Three electrons in a double well, in one dimension

Three electrons (ħ = m = 1) move in the continuum on the whole line, in the potential v(x) = −5.5/cosh²((x + 1.25)/0.75) − 5.5/cosh²((x − 1.25)/0.75). They have the softened Coulomb repulsion w(r) = 0.5/√(r² + 1). E is the lowest doublet, and E′ the lowest quartet.

Bounds, including those on v and orbital energies, are rounded outwards (lower ones down, upper ones up). Gaps come from the printed numbers.

Cutting the line at ±7 with Neumann conditions can only lower E, and v ≥ −0.001 outside. With one, two or three electrons out there, their repulsion dropped and the rest bounded as below, the energy is at least −7.328 − 0.001 = −7.329, −3.796 − 2 × 0.001 = −3.798 or −3 × 0.001 = −0.003. So a lower bound for |x| < 7 holds on the whole line, up to −7.329.

Inside the cuts, orbitals 1 to 4 have energies of at least −3.796, −3.693, −1.342, −0.692. Dropping w gives E ≥ −2 × 3.796 − 3.693 = −11.285.

A preliminary trial state gives E ≤ −10.44. Bazley's inequality w ≥ P[P(w + c)⁻¹P]⁻¹P − c holds for any projection P and shift c > 0. If P keeps the orbital products with energy under the cutoff −10.44 + 3c, all others stay at or above −10.44, and a finite matrix gives the bound. Projected singly, the pairs in the orbitals (1,1,2), even or odd under exchange, would trade means for harmonic means:
pair | number | ⟨w⟩ | 1/⟨1/(w + 0.5)⟩ − 0.5
(1,1) even | 1 | 0.322 | 0.301
(1,2) odd | 1.5 | 0.320 − 0.123 ≈ 0.197 | 0.194
(1,2) even | 0.5 | 0.320 + 0.123 ≈ 0.443 | 0.439
First order is about −11.285 + 0.322 + 1.5 × 0.197 + 0.5 × 0.443 ≈ −10.446. The cutoff −8.94 keeps two doublets and gives −10.454. The best trial state's main configurations in the first eight orbitals have these uncertified weights.
orbitals | energy | in that matrix's lowest state | in the best trial state
(1,1,2) | −2 × 3.796 − 3.693 = −11.285 | 1.0000 | 0.9990
(1,2,3) | −3.796 − 3.693 − 1.342 = −8.831 | left out | 0.0007
all others | – | under 0.0005 | 0.0003

Rayleigh–Ritz with walls at ±7 gives upper bounds, and gaps are relative to w's effect, 0.837.
c | cutoff | Neumann states | lower | upper | gap | time
0.5 | −8.94 | 2 | −10.4536 | −10.4447 | 1.1% | 30 ms
1 | −7.44 | 14 | −10.4495 | −10.4470 | 0.30% | 30 ms
2 | −4.44 | 72 | −10.44786 | −10.44753 | 0.039% | 40 ms
3 | −1.44 | 261 | −10.447663 | −10.447585 | 0.0093% | 70 ms
5 | 4.56 | 1163 | −10.4476137 | −10.4476036 | 0.0012% | 0.76 s
So −10.4476137 ≤ E ≤ −10.4476036. Removing electrons in turn (the least spin is lowest, by Lieb–Mattis) leaves two electrons in [−7.32776, −7.32775], costing 3.1198436 to 3.1198637, then one electron in [−3.79540, −3.79539], costing 3.53235 to 3.53237.

The same method encloses the other state.
state | bound without w (inside the cuts) | main orbitals and weight | lower | upper | minus E
lowest quartet | −8.831 | (1,2,3), over 99% | −8.0690632 | −8.0690577 | [2.3785404, 2.3785560]

Other repulsions give:
w | E | E′ − E
0.05/√(r² + 1) | [−11.19933, −11.19931] | [2.44673, 2.44676]
0.125/√(r² + 1) | [−11.07372, −11.07371] | [2.43557, 2.43559]
0.25/√(r² + 1) | [−10.86468, −10.86464] | [2.41677, 2.41682]
0.75/√(r² + 1) | [−10.03204, −10.03191] | [2.33910, 2.33940]